A moment bootstrap for the Hubbard model on the cross-linked ladder at n = 7/6

Spin-½ electrons move on an infinite one-dimensional lattice with sites A and B in each cell. Each cell's bonds, with the far end's cell offset in brackets, are of three types:
  α (legs): A–A(1), B–B(1), with t = 1
  β (rungs): A–B, with t = 1
  γ (diagonals): A–B(1), B–A(1), with t = −0.3
Each site has five bonds.

  H = −Σ_bonds t T_ij + Σ_sites U d_i,

with T_ij = Σ_σ (c†_iσ c_jσ + h.c.), n_i = n_i↑ + n_i↓ and d_i = n_i↑ n_i↓. Here U = 16. There are n = 7/6 electrons per site, or 7/3 per cell, and e is the ground-state energy per site. Which families of operators raise the lower bound on e most?

Bounds on e are rounded outwards (lower ones down, upper ones up). Gaps and percentages come from the rounded bounds.

For any operators O_a, the matrix ⟨O_a† O_b⟩ is positive semidefinite. The expectation values (moments) of a ground state averaged over the symmetries of H obey this. So the least energy of all symmetric moments that do, and that have the given density, is a lower bound, which a sum of squares certifies. Sites are named by position, so B1 is site B of cell 1. The equation of motion
  [c↑(A1), H] = −[c↑(A0) + c↑(B1) + c↑(A2)] + 0.3 [c↑(B0) + c↑(B2)] + 16 n↓(A1) c↑(A1)
suggests which O to try.

Positive density matrices on single bonds, kept throughout, give e ≥ 1.1456. At that optimum the amplitudes g = ⟨c†_i↑ c_j↑⟩ around a site have Σg² = 5 × 0.3063² ≈ 0.469, above Pauli's limit ⟨n↑⟩(1 − ⟨n↑⟩) = 0.583 × 0.417 ≈ 0.243. Operators are taken from windows: those of radius 0 and 1, counted in bonds, around the sites A0 B0 A1 B1 hold 4 and 8 sites. Taking as O every c_i and c†_i in the largest window gives 1.4680. That optimum has Σg² = 3 × 0.239² + 2 × 0.061² ≈ 0.179. The site is empty, spin up, spin down or doubly occupied with probabilities 0.019, 0.3975, 0.3975 and 0.186, for which Cauchy–Schwarz allows 0.3975(√0.019 + √0.186)² ≈ 0.129, so no state has these moments. Adding b_iσ = (2n_i,−σ − 1)c_iσ gives 1.8764.

Upper bounds come from trial states. Uncorrelated sites, filled at random so as to minimize just the on-site terms, have energy 8/3. A Hartree–Fock state (local spins up to 0.41, hardly any net spin) gives e ≤ 2.2624. Matrix-product states of bond dimension 16, 40 and 100 give e ≤ 2.1060, 2.0900 and 2.0844. A gap is the distance from a lower bound to 2.0844, relative to the energy 8/3 − 2.0844 ≈ 0.5823 gained over the uncorrelated sites.

Each round now tries every remaining family and keeps the best. One-site operators fill the window of radius 1, and the others that of radius 0, which has 6 bonds. Here a pair i, j is a bond; a triple i, j, k is any three connected sites; ñ_i = n_i − 1; S is the spin. Adjoints and all spin components are included. The 4-site ρ is the density matrix of the sites A0 B0 A1 B1. A ground state also has ⟨[H, O]⟩ = 0, which is tried for number-conserving O of low degree whose equation needs no new moments. Each entry is the rise of the rounded lower bound, in percent of the distance 0.2080 from 1.8764 to the upper bound, and 0 stands for anything under 0.05.
family | new moments at first | round 1 | round 2 | round 3 | round 4 | round 5 | round 6
{n_i, n_i², S_i, c†_i c_j} | 49 | 5.1 | 0.6 | 0 | 0 | 0 | 0
{c_i c_i, c_i c_j} | 24 | 1.3 | 0 | 0 | 0 | 0 | 0
ñ_i c_j | 35 | 3.0 | 5.0 | 5.1 | 2.8 | kept | kept
S_i c_j | 40 | 22.2 | kept | kept | kept | kept | kept
c†_i c_j c_j | 43 | 2.9 | 3.9 | 1.5 | 1.1 | 1.2 | kept
S_i S_j | 6 | 2.1 | 0 | 0 | 0 | 0 | 0
ñ_i ñ_j | 4 | 0 | 0 | 0 | 0 | 0 | 0
{c†_i b_j, b†_i b_j} | 75 | 1.7 | 0.6 | 0 | 0 | 0 | 0
S_i b_j | 40 | 16.3 | 13.8 | 6.5 | kept | kept | kept
c†_i c_j c_k | 100 | 6.0 | 3.9 | 1.5 | 0.7 | 0.9 | 0.8
ñ_i ñ_j c_k | 74 | 0 | 0.1 | 0.6 | 0.4 | 0.2 | 0.1
c_i c_j c_k | 22 | 2.7 | 0 | 0 | 0 | 0 | 0
4-site ρ | 270 | 22.1 | 14.8 | kept | kept | kept | kept
⟨[H, O]⟩ = 0 | 0 | no equations | no equations | 0 | 0 | 0 | 0.1

In the ladder each row adds to those above it. The last columns are some uncertified means at one optimum. Sums and limits use their unrounded values.
added | moments | largest matrix | seconds for this solve alone | lower bound | gap | d_i | T_ij on α | T_ij on β | T_ij on γ | S_i·S_j on γ | Σg² | its Cauchy–Schwarz limit
bonds only | 26 | 4 | <0.1 | 1.1456 | 161% | 0.209 | 1.225 | 1.225 | −1.225 | −0.436 | 0.469 | 0.165
c_i | 30 | 8 | <0.1 | 1.4680 | 106% | 0.186 | 0.956 | 0.956 | −0.245 | −0.215 | 0.179 | 0.129
b_i | 38 | 16 | <0.1 | 1.8764 | 36% | 0.182 | 0.678 | 0.654 | −0.084 | −0.536 | 0.085 | 0.121
S_i c_j | 78 | 28 | <0.1 | 1.9225 | 28% | 0.180 | 0.659 | 0.537 | −0.076 | 0.044 | 0.073 | 0.117
4-site ρ | 327 | 36 | 0.6 | 1.9532 | 23% | 0.181 | 0.671 | 0.460 | −0.114 | 0.033 | 0.071 | 0.119
S_i b_j | 342 | 40 | 0.6 | 1.9668 | 20% | 0.180 | 0.665 | 0.428 | −0.118 | 0.025 | 0.068 | 0.118
ñ_i c_j | 361 | 52 | 0.6 | 1.9727 | 19% | 0.180 | 0.660 | 0.421 | −0.120 | 0.030 | 0.067 | 0.117
c†_i c_j c_j | 380 | 64 | 0.7 | 1.9752 | 19% | 0.180 | 0.655 | 0.419 | −0.124 | 0.028 | 0.066 | 0.117
c†_i c_j c_k | 425 | 88 | 1 | 1.9768 | 18% | 0.180 | 0.652 | 0.416 | −0.123 | 0.024 | 0.066 | 0.117
all the others at once | 525 | 100 | 2 | 1.9823 | 18% | 0.179 | 0.634 | 0.410 | −0.125 | 0.023 | 0.063 | 0.115
A spin with five neighbours has Σ_j S_i·S_j ≥ −1.75. In the row 'b_i', a site holds a spin with probability 0.803, which allows −1.405, yet the sum is −2.464. The later rows respect this to 0.01.

From the bound 1.9768 after round 6, leaving out c_i costs 0.1524; b_i costs 0.1028; S_i c_j costs 0.0218; 4-site ρ costs 0.0141; S_i b_j costs 0.0069; ñ_i c_j costs 0.0062; c†_i c_j c_j costs 0.0022; c†_i c_j c_k costs 0.0016.

The gap 0.1021 of the best bound splits among the terms of H by the difference of their uncertified means:
term | coefficient per site | mean in the bound | in the best trial state | part of the gap
d_i | 16 | 0.17867 | 0.17714 | −0.024
T_ij on α bonds | −1 | 0.63374 | 0.45766 | 0.176
T_ij on β bonds | −0.5 | 0.41013 | 0.50048 | −0.045
T_ij on γ bonds | 0.3 | −0.12489 | −0.14006 | −0.005

Result: 1.9823 ≤ e ≤ 2.0844, a gap of 18%. The best mean-field energy found, 2.2624, is too high by 0.1780 to 0.2801.